Uncertainty principles compared for a quadratic-plus-sextic potential in three dimensions

(a) A particle in three dimensions has H = −∇² + V with V = r⁶/4 + 9r² (ħ²/2m = 1). E₀ is its lowest energy. Find which inequalities for the kinetic energy T bound E₀, and how well.
(b) As in (a), with V = r⁶ + 9r².
(c) As in (a), with V = 4r⁶ + 9r².

Bounds are rounded outwards (lower ones down, upper ones up). Gaps and percentages come from the rounded numbers as printed.

(a) The ground state has no node, so work among radial states. Here ∇²ψ = ψ″ + 2ψ′/r, with weight r².

The radial field r^q has divergence (q + 2)r^(q − 1), so Cauchy–Schwarz gives 4T⟨r^(2q)⟩ ≥ (q + 2)²⟨r^(q − 1)⟩². The power means ⟨r^k⟩^(1/k) grow with k.

Hardy, q = −1. T ≥ (1/4)⟨1/r²⟩, so H ≥ U = r⁶/4 + 9r² + 1/(4r²), and
  r²(U − 3) = r⁸/4 + 9r⁴ − 3r² + 1/4 = 9(r² − 1/6)² + r⁸/4 ≥ 0
gives E₀ ≥ 3.

Coulomb, q = 0. With s = 1/⟨1/r⟩, T ≥ 1/s², while ⟨r⁶⟩ ≥ s⁶ and ⟨r²⟩ ≥ s². So ⟨H⟩ ≥ F = s⁶/4 + 9s² + 1/s², and
  s²(F − 6) = s⁸/4 + 9s⁴ − 6s² + 1 = 9(s² − 1/3)² + s⁸/4 ≥ 0
gives E₀ ≥ 6.

Heisenberg, q = 1. With s = √⟨r²⟩, T ≥ 9/(4s²), while ⟨r⁶⟩ ≥ s⁶ and ⟨r²⟩ = s². So ⟨H⟩ ≥ F = s⁶/4 + 9s² + 9/(4s²), and
  s²(F − 9) = s⁸/4 + 9s⁴ − 9s² + 9/4 = 9(s² − 1/2)² + s⁸/4 ≥ 0
gives E₀ ≥ 9.

Upper bound. The mean energy of any trial state is at least E₀. The state ψ = e^(−ar²/2) has ⟨rⁿ⁺²⟩/⟨rⁿ⟩ = (n + 3)/(2a), and kinetic energy 3a/2. So ⟨H⟩ = 3a/2 + 105/(32a³) + 27/(2a), which has a minimum near a = 3.11, and a = 25/8 gives E₀ ≤ 75/16 + 336/3125 + 108/25 < 9.1151.

So 9.0000 ≤ E₀ ≤ 9.1151, a gap of 1.3% of the zero-point energy. Numerically (uncertified) E₀ ≈ 9.11278. On the same scale the lower bounds 3.0000, 6.0000 and 9.0000 miss it by 67%, 34% and 1.2%, and the upper by 0.025%.

(b) Hardy, q = −1. T ≥ (1/4)⟨1/r²⟩, so H ≥ U = r⁶ + 9r² + 1/(4r²), and
  r²(U − 3) = r⁸ + 9r⁴ − 3r² + 1/4 = 9(r² − 1/6)² + r⁸ ≥ 0
gives E₀ ≥ 3.

Coulomb, q = 0. With s = 1/⟨1/r⟩, T ≥ 1/s², while ⟨r⁶⟩ ≥ s⁶ and ⟨r²⟩ ≥ s². So ⟨H⟩ ≥ F = s⁶ + 9s² + 1/s², and
  s²(F − 6) = s⁸ + 9s⁴ − 6s² + 1 = 9(s² − 1/3)² + s⁸ ≥ 0
gives E₀ ≥ 6.

Heisenberg, q = 1. With s = √⟨r²⟩, T ≥ 9/(4s²), while ⟨r⁶⟩ ≥ s⁶ and ⟨r²⟩ = s². So ⟨H⟩ ≥ F = s⁶ + 9s² + 9/(4s²), and
  s²(F − 9) = s⁸ + 9s⁴ − 9s² + 9/4 = 9(s² − 1/2)² + s⁸ ≥ 0
gives E₀ ≥ 9.

Upper bound. The state ψ = e^(−ar²/2) has ⟨rⁿ⁺²⟩/⟨rⁿ⟩ = (n + 3)/(2a), and kinetic energy 3a/2. So ⟨H⟩ = 3a/2 + 105/(8a³) + 27/(2a), which has a minimum near a = 3.36, and a = 10/3 gives E₀ ≤ 5 + 567/1600 + 81/20 = 15047/1600 < 9.4044.

A more flexible state does better. Take ψ = (1 + 2r²/5)φ with φ = e^(−2r²), so that ψ′/φ = −8r³/5 − 16r/5. Averaging over the normalized φ², ⟨rⁿ⁺²⟩/⟨rⁿ⟩ = (n + 3)/8, so ⟨r²⟩ = 3/8, ⟨r⁴⟩ = 15/64, ⟨r⁶⟩ = 105/512, ⟨r⁸⟩ = 945/4096 and ⟨r¹⁰⟩ = 10395/32768. Then
  norm = ⟨4r⁴/25 + 4r²/5 + 1⟩ = 3/80 + 3/10 + 1 = 107/80
  kinetic = ⟨64r⁶/25 + 256r⁴/25 + 256r²/25⟩ = 21/40 + 12/5 + 96/25 = 1353/200
  potential = ⟨4r¹⁰/25 + 4r⁸/5 + 61r⁶/25 + 36r⁴/5 + 9r²⟩ = 2079/40960 + 189/1024 + 1281/2560 + 27/16 + 27/8 = 47499/8192
and E₀ ≤ (1353/200 + 47499/8192)/(107/80) < 9.3931.

So 9.0000 ≤ E₀ ≤ 9.3931, a gap of 4.2% of the zero-point energy. Numerically (uncertified) E₀ ≈ 9.38701. On the same scale the lower bounds 3.0000, 6.0000 and 9.0000 miss it by 68%, 36% and 4.1%, and the upper bounds 9.4044 and 9.3931 by 0.19% and 0.065%.

(c) Hardy, q = −1. T ≥ (1/4)⟨1/r²⟩, so H ≥ U = 4r⁶ + 9r² + 1/(4r²), and
  r²(U − 3) = 4r⁸ + 9r⁴ − 3r² + 1/4 = 9(r² − 1/6)² + 4r⁸ ≥ 0
gives E₀ ≥ 3.

Coulomb, q = 0. With s = 1/⟨1/r⟩, T ≥ 1/s², while ⟨r⁶⟩ ≥ s⁶ and ⟨r²⟩ ≥ s². So ⟨H⟩ ≥ F = 4s⁶ + 9s² + 1/s², and
  s²(F − 6) = 4s⁸ + 9s⁴ − 6s² + 1 = 9(s² − 1/3)² + 4s⁸ ≥ 0
gives E₀ ≥ 6.

Heisenberg, q = 1. With s = √⟨r²⟩, T ≥ 9/(4s²), while ⟨r⁶⟩ ≥ s⁶ and ⟨r²⟩ = s². So ⟨H⟩ ≥ F = 4s⁶ + 9s² + 9/(4s²), and
  s²(F − 75/8) = 4s⁸ + 9s⁴ − 75s²/8 + 9/4 = s²(s² − 1/2)²(4s² + 4) + 12(s² − 83/192)² + 23/3072 ≥ 0
gives E₀ ≥ 75/8 = 9.375.

Upper bound. The state ψ = e^(−ar²/2) has ⟨rⁿ⁺²⟩/⟨rⁿ⟩ = (n + 3)/(2a), and kinetic energy 3a/2. So ⟨H⟩ = 3a/2 + 105/(2a³) + 27/(2a), which has a minimum near a = 3.96, and a = 4 gives E₀ ≤ 6 + 105/128 + 27/8 = 1305/128 < 10.196.

A more flexible state does better. Take ψ = (1 + r²)φ with φ = e^(−21r²/8), so that ψ′/φ = −21r³/4 − 13r/4. Averaging over the normalized φ², ⟨rⁿ⁺²⟩/⟨rⁿ⟩ = 2(n + 3)/21, so ⟨r²⟩ = 2/7, ⟨r⁴⟩ = 20/147, ⟨r⁶⟩ = 40/441, ⟨r⁸⟩ = 80/1029 and ⟨r¹⁰⟩ = 1760/21609. Then
  norm = ⟨r⁴ + 2r² + 1⟩ = 20/147 + 4/7 + 1 = 251/147
  kinetic = ⟨441r⁶/16 + 273r⁴/8 + 169r²/16⟩ = 5/2 + 65/14 + 169/56 = 569/56
  potential = ⟨4r¹⁰ + 8r⁸ + 13r⁶ + 18r⁴ + 9r²⟩ = 7040/21609 + 640/1029 + 520/441 + 120/49 + 18/7 = 51482/7203
and E₀ ≤ (569/56 + 51482/7203)/(251/147) < 10.137.

So 9.375 ≤ E₀ ≤ 10.137, a gap of 7.5% of the zero-point energy. Numerically (uncertified) E₀ ≈ 10.1210. On the same scale the lower bounds 3.000, 6.000 and 9.375 miss it by 70%, 41% and 7.4%, and the upper bounds 10.196 and 10.137 by 0.74% and 0.16%.